Relaxation rate of a birth–death process with stimulated and spontaneous emission

A count n = 0, 1, 2, … rises by one at rate b(n) = 3(n + 1) (stimulated and spontaneous emission) and falls by one at rate d(n) = 2n + 0.02n(n − 1)(n − 2) (decay + three-body loss). Bound the generator's gap Δ, with no cut-off on n.

Bounds are rounded outwards (lower ones down, upper ones up), and the constant B in Hardy's inequality is rounded up. Percentages come from the printed bounds.

For any observable f, the differences f(n+1) − f(n) decay under a tridiagonal matrix whose row n is −d(n), a(n) = b(n) + d(n+1), −b(n+1). Constants drop out, so its lowest level is Δ. A positive trial vector with successive ratios v(n) gives Chen's Barta-type bound Δ ≥ inf κ(n), κ = a(n) − d(n)/v(n−1) − b(n+1)v(n).
With v = 1, κ = 0.06n² − 0.06n − 1, and runs −1, −1, −0.88, −0.64, −0.28, 0.2, …. Its least value is at n = 0, and gives no bound.

From π(n+1)/π(n) = b(n)/d(n+1), the equilibrium π runs 0.013, 0.019, 0.028, 0.041, 0.059, 0.079, 0.098, 0.113, 0.120, 0.115, 0.100, 0.079, 0.057, 0.037, 0.021, 0.011, 0.0055, 0.0024, …, with median 8. Hardy's inequality gives Δ ≥ 1/(4B), where B is the largest product of a tail's probability and the resistance Σ1/(πb) between it and the median. From the unrounded π, the largest on each side are 0.01253 × 44.11 for n ≤ 0 and 0.2148 × 0.9006 for n ≥ 11. So Δ ≥ 1/(4 × 0.553) ≥ 0.452.

To force κ ≥ x, take p(n) = b(n+1)v(n) from the pivots p(n) = a(n) − x − b(n)d(n)/p(n−1):
n | b | d | a | p at x = 1.18, rounded down | at 1.19, up
0 | 3 | 0 | 5 | 3.82 | 3.81
1 | 6 | 2 | 10 | 5.678 | 5.661
2 | 9 | 4 | 15.12 | 7.599 | 7.571
3 | 12 | 6.12 | 20.48 | 9.635 | 9.59
4 | 15 | 8.48 | 26.2 | 11.81 | 11.75
5 | 18 | 11.2 | 32.4 | 14.14 | 14.06
6 | 21 | 14.4 | 39.2 | 16.63 | 16.51
7 | 24 | 18.2 | 46.72 | 19.27 | 19.08
8 | 27 | 22.72 | 55.08 | 22.06 | 21.74
9 | 30 | 28.08 | 64.4 | 25.03 | 24.47
10 | 33 | 34.4 | 74.8 | 28.26 | 27.22
11 | 36 | 41.8 | 86.4 | 31.97 | 29.93
12 | 39 | 50.4 | 99.32 | 36.65 | 32.46
13 | 42 | 60.32 | 113.68 | 43.37 | 34.45
14 | 45 | 71.68 | 129.6 | 54.04 | 34.78
15 | 48 | 84.6 | 147.2 | – | 29.26
16 | 51 | 99.2 | 166.6 | – | −7.494
As p(14) ≥ b(15), continue with v = 1. Then κ(15 + j) − 1.18 ≥ 0.06j² + 1.74j + 10.42 ≥ 0, so Δ ≥ 1.18. The pivot −7.494 shows that a finite block has a level at or below 1.19, so Δ ≤ 1.19.

The same two tests, with x optimized:
pivots kept | tail v | Δ ≥ | Δ ≤ | width over the best upper bound | seconds
3 | 1 | none | 2.46 | – | 0.04
6 | 1 | none | 1.59 | – | 0.04
9 | 1 | 0.765 | 1.32 | 47% | 0.03
12 | 1 | 1.147 | 1.220 | 6.1% | 0.04
15 | 1 | 1.1849 | 1.1918 | 0.58% | 0.04
18 | 1 | 1.18724 | 1.18762 | 0.032% | 0.04
21 | 1 | 1.18733 | 1.18735 | 0.0017% | 0.05

So 1.18733 ≤ Δ ≤ 1.18735, a width of 0.0017% of the upper bound. Hardy reaches 38% of that bound. The test function n has ⟨b⟩/Var n ≈ 26.60/11.01, about 2.03 times that bound (uncertified).